Handy–Bessis bounds for a linear rotor in the potential −8 cos θ + 20 cos²θ, with M = 3

A linear rigid rotor at an angle θ to a field has H = J² + V, with V = −8 cos θ + 20 cos²θ, in units of its rotational constant. Its angular momentum about the field is M = 3, and J is not truncated. Bound the lowest level of this sector, E₀.

Bounds, including derived ones, are rounded outwards (lower ones down, upper ones up). Widths and widening factors come from the printed numbers.

Let z = cos θ, with a prime for d/dz. The lowest state has no node, so μₜ = ∫zᵗ Gψ dz, with G = (1 − z²)^(3/2), are the moments of a positive measure. For a test function Gh, (H − E)Gh = GR with
  R = (z² − 1)h″ + 8zh′ + (20z² − 8z + 12 − E)h.
At E = E₀, ∫GRψ dz = 0. Taking h = zᵗ gives
  20μₜ₊₂ − 8μₜ₊₁ + [(t + 3)(t + 4) − E]μₜ − t(t − 1)μₜ₋₂ = 0
With μ₀ = 1, in terms of E and μ₁,
  μ₂ = −0.6 + 0.05E + 0.4μ₁
  μ₃ = −0.24 + 0.02E − 0.84μ₁ + 0.05Eμ₁
  μ₄ = (1808 − 194E + 5E² − 1872μ₁ + 80Eμ₁)/2000
  μ₅ = (8656 − 928E + 20E² + 16896μ₁ − 1310Eμ₁ + 25E²μ₁)/10000
  μ₆ = (−508992 + 61936E − 2210E² + 25E³ + 707328μ₁ − 42240Eμ₁ + 600E²μ₁)/200000

Their Hankel matrix must be positive, also when weighted by 1 − z². For instance,
  μ₂ − μ₁² = −0.6 + 0.05E + 0.4μ₁ − μ₁² ≥ 0
  μ₂μ₄ − μ₃² = (−4800 + 904E − 54E² + E³ + 4160μ₁ − 416Eμ₁ + 8E²μ₁ − 8640μ₁² + 800Eμ₁² − 20E²μ₁²)/8000 ≥ 0
Where that fails, some h has R > 0, which the integral above forbids at E₀. At E = 11.6,
  h = −z² + 20z + 50
  h′ = −2z + 20
  h″ = −2
  R = −20z⁴ + 408z³ + 821.6z² − 232z + 22
R is positive for −1 < z < 1, with minimum 6.6 at z ≈ 0.129. As h > 0 too, the local energy E + R/h exceeds E, and E₀ > 11.6 (Barta).
At E = 13.3,
  h = z⁴ − 1.7z³ − 2.3z² + 2.3z + 3.35
  h′ = 4z³ − 5.1z² − 4.6z + 2.3
  h″ = 12z² − 10.2z − 4.6
  R = 20z⁶ − 42z⁵ + 10.3z⁴ + 15.61z³ − 1.81z² − 1.19z + 0.245
R is positive for −1 < z < 1, with minimum 0.064 at z ≈ 0.201. Also h > 0, so E₀ > 13.3.
At E = 15,
  h = z² − 0.8z − 1
  h′ = 2z − 0.8
  h″ = 2
  R = 20z⁴ − 24z³ + 1.4z² + 4z + 1
R is positive for −1 < z < 1, with minimum 0.48 at z ≈ −0.198. Here h changes sign at z ≈ −0.677. Kept only where h < 0, so that hR < 0, the test function is a trial state of energy below E, so E₀ < 15.
At E = 13.6,
  h = −z⁴ + 10z³ + 15z² − 14z − 19.75
  h′ = −4z³ + 30z² + 30z − 14
  h″ = −12z² + 60z + 30
  R = −20z⁶ + 208z⁵ + 177.6z⁴ − 116z³ − 25z² + 8.4z + 1.6
R is positive for −1 < z < 1, with minimum 0.063 at z ≈ −0.204. Here h < 0, so the local energy E + R/h is below E, and E₀ < 13.6.
The table has the best bounds found as more moments are used, each with an exactly checked h. Diagonalization guides the search for E. The interval's width is relative to the first excitation energy in this sector, E₁ − E₀ ≈ 11.2.

moments up to | matrix size | E₀ | width | seconds
z² | 2 | [11.1, 40.2] | 2.6 | 0.02
z⁴ | 3 | [12.1, 14.4] | 0.21 | 0.02
z⁶ | 4 | [13.34, 13.58] | 0.021 | 0.02
z⁸ | 5 | [13.423, 13.437] | 0.0013 | 0.02
z¹⁰ | 6 | [13.43057, 13.43109] | 4.6×10⁻⁵ | 0.03
z¹² | 7 | [13.430812, 13.430827] | 1.3×10⁻⁶ | 0.03
z¹⁴ | 8 | [13.4308191, 13.4308195] | 3.6×10⁻⁸ | 0.04

With moments up to z⁶: leaving out the matrix weighted by 1 − z² widens the interval to [13.33, 13.69], by a factor of 1.5.

E₀ is concave in the coefficient of z² in V, with slope ⟨z²⟩. The same method gives E₀ ≥ 13.140441 at 17 and E₀ ≥ 13.707889 at 23. The chords to E₀ ≤ 13.4308195 at 20 put ⟨z²⟩ in [0.0923, 0.0968], and diagonalization gives 0.0945.

Perturbation theory about the free rotor multiplies its lowest state by 1 + h₁ + h₂ + …, with
  h₁ = (9z − 10z²)/9
  h₂ = (−3564z + 5164z² − 7722z³ + 4050z⁴)/8019
Its partial sums, of the terms as rounded, compare with the best bounds on E₀ as follows.

order | energy term | sum | (sum − nearer bound)/(E₁ − E₀)
0 and 1 | 128/9 ≈ 14.2222 | 14.2222 | 0.071
2 | −10328/8019 ≈ −1.2879 | 12.9343 | −0.044
3 | ≈ 0.7845 | 13.7188 | 0.026
4 | ≈ −0.4102 | 13.3086 | −0.011
5 | ≈ 0.1334 | 13.4420 | 0.0010
6 | ≈ 0.0311 | 13.4731 | 0.0038

Let E* be the lowest level for M = 4. With test functions (1 − z²)² h,
  R = (z² − 1)h″ + 10zh′ + (20z² − 8z + 20 − E)h
  20μₜ₊₂ − 8μₜ₊₁ + [(t + 4)(t + 5) − E]μₜ − t(t − 1)μₜ₋₂ = 0
  μ₂ = −1 + 0.05E + 0.4μ₁
  μ₃ = −0.4 + 0.02E − 1.34μ₁ + 0.05Eμ₁
  μ₄ = (4080 − 294E + 5E² − 2752μ₁ + 80Eμ₁)/2000
At E = 21.18,
  h = z⁴ − 1.7z³ − 2.6z² + 2.6z + 4.25
  h′ = 4z³ − 5.1z² − 5.2z + 2.6
  h″ = 12z² − 10.2z − 5.2
  R = 20z⁶ − 42z⁵ + 12.42z⁴ + 13.606z³ − 1.932z² − 0.868z + 0.185
R is positive for −1 < z < 1, with minimum 0.050 at z ≈ 0.193. Also h > 0, so E* > 21.18.
At E = 21.4,
  h = −z⁴ + 50z³ + 80z² − 76z − 123
  h′ = −4z³ + 150z² + 160z − 76
  h″ = −12z² + 300z + 160
  R = −20z⁶ + 1008z⁵ + 1149.4z⁴ − 430z³ − 192z² + 30.4z + 12.2
R is positive for −1 < z < 1, with minimum 2.8 at z ≈ −0.242. Here h < 0, so the local energy E + R/h is below E, and E* < 21.4.
Moments up to z¹⁴ put E* in [21.2571194, 21.2571195], and E* − E₀ in [7.8262999, 7.8263004].